Temple's bound for an excited level of Be₂H₇¹⁴⁺ as an evenly spaced chain

Nuclei 1–9, of charges 1, 1, 1, 4, 1, 4, 1, 1, 1, are fixed on the z axis at 0, 0.5, 1, 1.5, 2, 2.5, 3, 3.5 and 4. An electron in ℝ³, at distances r₁, …, r₉ from them, has H = −½Δ − 1/r₁ − 1/r₂ − 1/r₃ − 4/r₄ − 1/r₅ − 4/r₆ − 1/r₇ − 1/r₈ − 1/r₉ in atomic units. We enclose the lowest level E of symmetry σu from a trial function's mean ⟨H⟩ and variance σ².

Bounds are rounded outwards (lower ones down, upper ones up), and gaps come from the printed numbers. Each basis's ⟨H⟩ and Eckart's numerator are rounded up, and ρ and Eckart's denominator down.

The point group D∞h makes the sites within {1,9}, {2,8}, {3,7} and {4,6} equivalent. The distances, which the sums use unrounded, are
site | to 1,9 | to 2,8 | to 3,7 | to 4,6 | to 5 | others' charge/distance, summed
1 | 4 | 0.5, 3.5 | 1, 3 | 1.5, 2.5 | 2 | 8.64
2 | 0.5, 3.5 | 3 | 0.5, 2.5 | 1, 2 | 1.5 | 11.7
3 | 1, 3 | 0.5, 2.5 | 2 | 0.5, 1.5 | 1 | 15.9
4 | 1.5, 2.5 | 1, 2 | 0.5, 1.5 | 1 | 0.5 | 11.2
5 | 2 (×2) | 1.5 (×2) | 1 (×2) | 0.5 (×2) | – | 20.3

All trial functions below have E's symmetry. If ρ is at most the next level of that symmetry, then ⟨(H−E)(H−ρ)⟩ ≥ 0, so E ≥ ⟨H⟩ − σ²/(ρ − ⟨H⟩) once ⟨H⟩ < ρ. Birman–Schwinger with N Sturmian shells on each of the 9 sites and a bounded tail certifies these floors under the first three such levels:
N | lowest | second | third | time
2 | −29.8 | −18.5 | −17.1 | 50 ms
4 | −21.3 | −12.5 | −9.61 | 50 ms
6 | −19.4 | −11.2 | −7.86 | 60 ms
8 | −18.7 | −10.8 | −7.38 | 80 ms
12 | −18.4 | −10.6 | −7.17 | 0.2 s
20 | −18.26 | −10.47 | −7.105 | 1.8 s
So take ρ = −10.5.

As a first trial function u, add up
−e^(−2.5rᵢ²) + e^(−20rᵢ²) for i = 3, and its negative for i = 7;
6e^(−2.5rᵢ²) + 10e^(−20rᵢ²) for i = 4, and its negative for i = 6.
With T = −½Δ and V = T − H, normalized u has ⟨T⟩ = 9.53, ⟨V⟩ = 27.18, ‖Tu‖² = 248.8, 2⟨Tu,Vu⟩ = 816.9 and ⟨V²⟩ = 976.8. So ⟨H⟩ is in [−17.65, −17.64] and σ² = ‖Hu‖² − ⟨H⟩² ≈ 248.8 − 816.9 + 976.8 − 311.5, from unrounded integrals, is at most 97.2, which gives E ≥ −17.65 − 97.2/7.14 ≥ −31.3.

Now give each site Gaussians with exponents 0.2×2.5ʲ, j = 0–32 for s, 0–16 for p, 0–7 for d and 2–5 for f, and keep their combinations of that symmetry; the interval integrals take 135 s. Temple uses the Ritz vector, and Lehmann's bound is Temple's maximized over the basis, which grows in j or in angular momentum, whichever gives the smaller σ². The split is the percentage of σ² within 0.025 of a site, from 0.025 to 0.25, and beyond 0.25 (uncertified).
basis | size | ⟨H⟩ | σ² ≤ | split | Temple | Lehmann | its gap/(−E)
s, j≤4 | 20 | −17.56 | 87.6 | 38/54/8 | −30.0 | −20.8 | 18%
s, j≤7 | 32 | −18.19 | 52.9 | 86/13/1 | −25.1 | −19.8 | 8.8%
s, j≤11 | 48 | −18.217 | 10.5 | 97/2/1 | −19.58 | −18.92 | 3.9%
s, j≤16 | 68 | −18.217 | 1.36 | 78/13/9 | −18.40 | −18.37 | 0.84%
s, j≤21 | 88 | −18.2173 | 0.425 | 29/41/30 | −18.273 | −18.263 | 0.25%
sp, j≤21 | 173 | −18.2229 | 0.129 | 84/10/6 | −18.240 | −18.239 | 0.088%
sp, j≤26 | 193 | −18.22291 | 0.0332 | 37/38/25 | −18.2273 | −18.2268 | 0.021%
spd, j≤26 | 225 | −18.22309 | 0.0118 | 94/3/3 | −18.2247 | −18.2246 | 0.0083%
spd, j≤32 | 249 | −18.223099 | 0.00153 | 52/22/26 | −18.22330 | −18.22328 | 0.00099%
spdf, j≤32 | 269 | −18.223100 | 0.00136 | 57/17/26 | −18.22328 | −18.22326 | 0.00088%
In the last row Temple's bound is 0.00136/7.72 ≈ 0.00018 under ⟨H⟩, and beats the Sturmian floor −18.26.

Raising the top exponent from 4768 to 465661 divides σ² by 7.7 and lifts Temple's bound by 1.2, while the unrounded ⟨H⟩ moves by 8×10⁻⁵. A missing cusp costs variance in proportion to (charge × ψ)² at the site. The best ψ has |ψ| = 0.010 at {1,9}, |ψ| = 0.091 at {2,8}, |ψ| = 0.64 at {3,7}, |ψ| = 3.5 at {4,6} and |ψ| < 0.0001 at {5}, which, counting every site, predicts shares of <1%, <1%, <1%, 100% and <1%; within 0.025 of the sites, the row s, j≤11 has <1%, <1%, <1%, 100% and <1%. In the row s, j≤4, Lehmann's vector cuts Temple's error, measured from −18.223100, 4.6-fold although only 26% of it is the wanted state; 73% is the last row's second Ritz state, at −10.5.

Leaving out some of the 269 functions moves the two unrounded bounds as follows:
left out | ⟨H⟩ rises by | Lehmann falls by
j>11 | 8.0×10⁻⁵ | 0.30
exponents up to 0.5 | 1.6×10⁻⁶ | 2.8×10⁻⁶
p | 0.00032 | 0.0042
d | 1.2×10⁻⁵ | 0.00027
f | 9.3×10⁻⁷ | 1.8×10⁻⁵
those on {1,9} | 4.1×10⁻⁷ | 1.0×10⁻⁵
those on {2,8} | 4.0×10⁻⁵ | 0.00032
those on {3,7} | 0.0019 | 0.016
those on {4,6} | 0.57 | 0.45
those on {5} | 0.00012 | 0.0025

The second level's floor from N = 2, −18.5, is under E itself and can't serve as ρ. With ρ = −12.5 from N = 4, Temple's last gap would be 0.00024 in place of 0.00018. Lehmann's method with two levels under ρ = −7.11 gives E ≥ −18.22321. Its floor for the second level of this symmetry, with the second Ritz value, puts that level in [−10.456260, −10.456182], which is [7.76684, 7.76703] above E. By Eckart's inequality, at most (⟨H⟩ − E)/(ρ − E) ≤ 0.00011/7.72 ≤ 1.5×10⁻⁵ of the last Ritz vector's squared norm lies outside the true state. Altogether −18.22321 ≤ E ≤ −18.2231.